Bounds on the spin states of a tetrahedral d⁴ complex

The cluster has eight orbitals and 10 electrons, with model parameters in eV:
- ion A: orbitals xz, yz, xy, z² and x²−y² at ε = −19.4, with xz, yz and xy raised by 1; U = 8, J = 0.8
- ligand L: orbitals xz, yz and xy at ε = 0; no interaction
Each atom has Σ εᵢnᵢ + U Σ nᵢ↑nᵢ↓, plus Kanamori's (U − 5J/2)nᵢnⱼ − 2J Sᵢ·Sⱼ + J(c†ᵢ↑c†ᵢ↓cⱼ↓cⱼ↑ + h.c.) for each pair of its orbitals. The hopping −t Σσ (c†ᵢσ cⱼσ + h.c.) has t = 1.2 for A(xz)–L(xz), A(yz)–L(yz) and A(xy)–L(xy). Ligand orbitals are named after the d orbitals whose symmetry they share.

E(S) is this finite model's lowest energy with total spin S, measured from −42 eV, the rounded minimum without hopping. Which spin is lowest, and how much of the Hilbert space does a proof need?

Bounds are rounded outwards (lower ones down, upper ones up, after a tiny safety margin that can shift even round values). Differences and percentages come from the printed numbers.

Write n(s) for an atom with n electrons and spin s. The atomic multiplets used below are
- A: 4(2) at −42; 4(1) at −39.4 and −37.8; 4(0) at −38.460 and −36.281; 5(5/2) at −38; 5(3/2) at −34.481, −34, −32.4 and −31.919; 5(1/2) at −32.685, −32.081 and −30.287; 6(1) at −21.2
- L: 0 for any filling

Sort the states of spin S into classes by the multiplet on each atom. If a state's parts have lengths xₖ, then ⟨H⟩ ≥ Σ fₖxₖ² − 2Σ τₖₗxₖxₗ, where fₖ is class k's atomic energy and τₖₗ, for l < k, is the norm of the hopping between two classes. So this comparison matrix's lowest eigenvalue bounds E(S) from below. H also conserves the parity of the electron count in each of {A(xz), L(xz)}, {A(yz), L(yz)}, {A(xy), L(xy)}, A(z²) and A(x²−y²), so each parity sector can have its own matrix, and E(S) is at least the least of their bounds. Numerically a lowest state lies in (even, even, even, even, even) for S = 0, (odd, even, even, odd, even) for S = 1 and (even, odd, odd, odd, odd) for S = 2. There the matrix has 34 classes for S = 0, 29 classes for S = 1 and 12 classes for S = 2, of which the table lists the main ones.

class | A L | f | τ to earlier rows, S = 0 | τ to earlier rows, S = 1 | τ to earlier rows, S = 2 | x² at the bound, S = 2 | true weight
1 | 4(2) 6(0) | 0 | no such state | no such state | – | 0.873 | 0.878
2 | 4(1) 6(0) | 2.6 | no such state | – | no such state | – | –
3 | 4(0) 6(0) | 3.54 | – | no such state | no such state | – | –
4 | 5(5/2) 5(1/2) | 4 | no such state | no such state | 1.31 to 1 | 0.076 | 0.075
5 | 4(1) 6(0) | 4.2 | no such state | – | no such state | – | –
6 | 4(0) 6(0) | 5.719 | – | no such state | no such state | – | –
7 | 5(3/2) 5(1/2) | 7.519 | no such state | 1.90 to 2, 0.459 to 5 | no such state | – | –
8 | 5(3/2) 5(1/2) | 8 | no such state | no such state | 1.61 to 1 | 0.034 | 0.032
9 | 5(1/2) 5(1/2) | 9.315 | 2.83 to 3, 0.518 to 6 | no such state | no such state | – | –
10 | 5(3/2) 5(1/2) | 9.6 | no such state | no such state | 1.20 to 1 | 0.014 | 0.013
11 | 5(1/2) 5(1/2) | 9.919 | no such state | 1.64 to 2, 0.513 to 5 | no such state | – | –
12 | 5(3/2) 5(1/2) | 10.081 | no such state | 0.176 to 2, 1.31 to 5 | no such state | – | –
13 | 5(1/2) 5(1/2) | 11.713 | no such state | 0.730 to 2 | no such state | – | –
14 | 6(1) 4(1) | 20.8 | 2.80 to 9 | no such state | no such state | – | –
the rest | … | … | … | … | … | 0.003 | 0.002

With their entries unrounded, the whole matrices' lowest eigenvalues are at least 2.2296, 1.4372 and −0.8578. Next, keep all states below a cut in f. Alone they give an upper bound. Keeping their coupling to the rest, whose own block is replaced by floors from its comparison matrix, gives a lower bound. For S = 2 the cuts keep 3, 5, 8, 62 and 80 of 420 states. The last row is a verified diagonalization, and the others took 17 s in all.

method | E(0) | E(1) | E(2)
classes by charge alone | ≥ 2.178 | ≥ 1.297 | ≥ −1.211
classes by multiplet | ≥ 2.229 | ≥ 1.395 | ≥ −0.866
classes by multiplet and parity | ≥ 2.229 | ≥ 1.437 | ≥ −0.858
cut at 1 eV | ≥ 2.229 | ≥ 1.437 | [−0.858, 0.001]
cut at 3 eV | ≥ 2.229 | [1.437, 2.601] | [−0.858, 0.001]
cut at 6 eV | [2.229, 3.541] | [1.437, 2.601] | [−0.858, −0.393]
cut at 10 eV | [2.229, 2.381] | [1.437, 1.659] | [−0.858, −0.793]
cut at 16 eV | [2.254, 2.375] | [1.512, 1.606] | [−0.844, −0.793]
all states | [2.2613, 2.2614] | [1.5266, 1.5267] | [−0.8385, −0.8384]

For S = 2 the multiplet bound in the sector shown misses the last row's upper end by 0.0194 eV, or 2.3% of |E(2)|, which measures the gain from hopping. Making the true state's couplings between classes all negative changes nothing, so the slack comes from its parts not attaining the norms and floors. The ground state is a quintet, as the same diagonalization puts the spins not shown at or above 3.81 eV, and the triplet is 2365.0 to 2365.2 meV higher. Given its upper bound, the rows down to classes by charge alone already exclude the other spins shown.

With every hopping scaled, the bound by multiplet and parity and a Lanczos vector give these brackets.

factor | E(0) | E(1) | E(2) | width/|E(2)|
0.25 | [3.45361, 3.45376] | [2.52720, 2.52767] | [−0.05640, −0.05630] | 0.18%
0.5 | [3.1980, 3.2003] | [2.3086, 2.3156] | [−0.2231, −0.2215] | 0.72%
1.5 | [0.714, 0.878] | [0.019, 0.358] | [−1.835, −1.757] | 4.4%
2 | [−1.366, −0.827] | [−1.862, −1.088] | [−3.089, −2.898] | 6.6%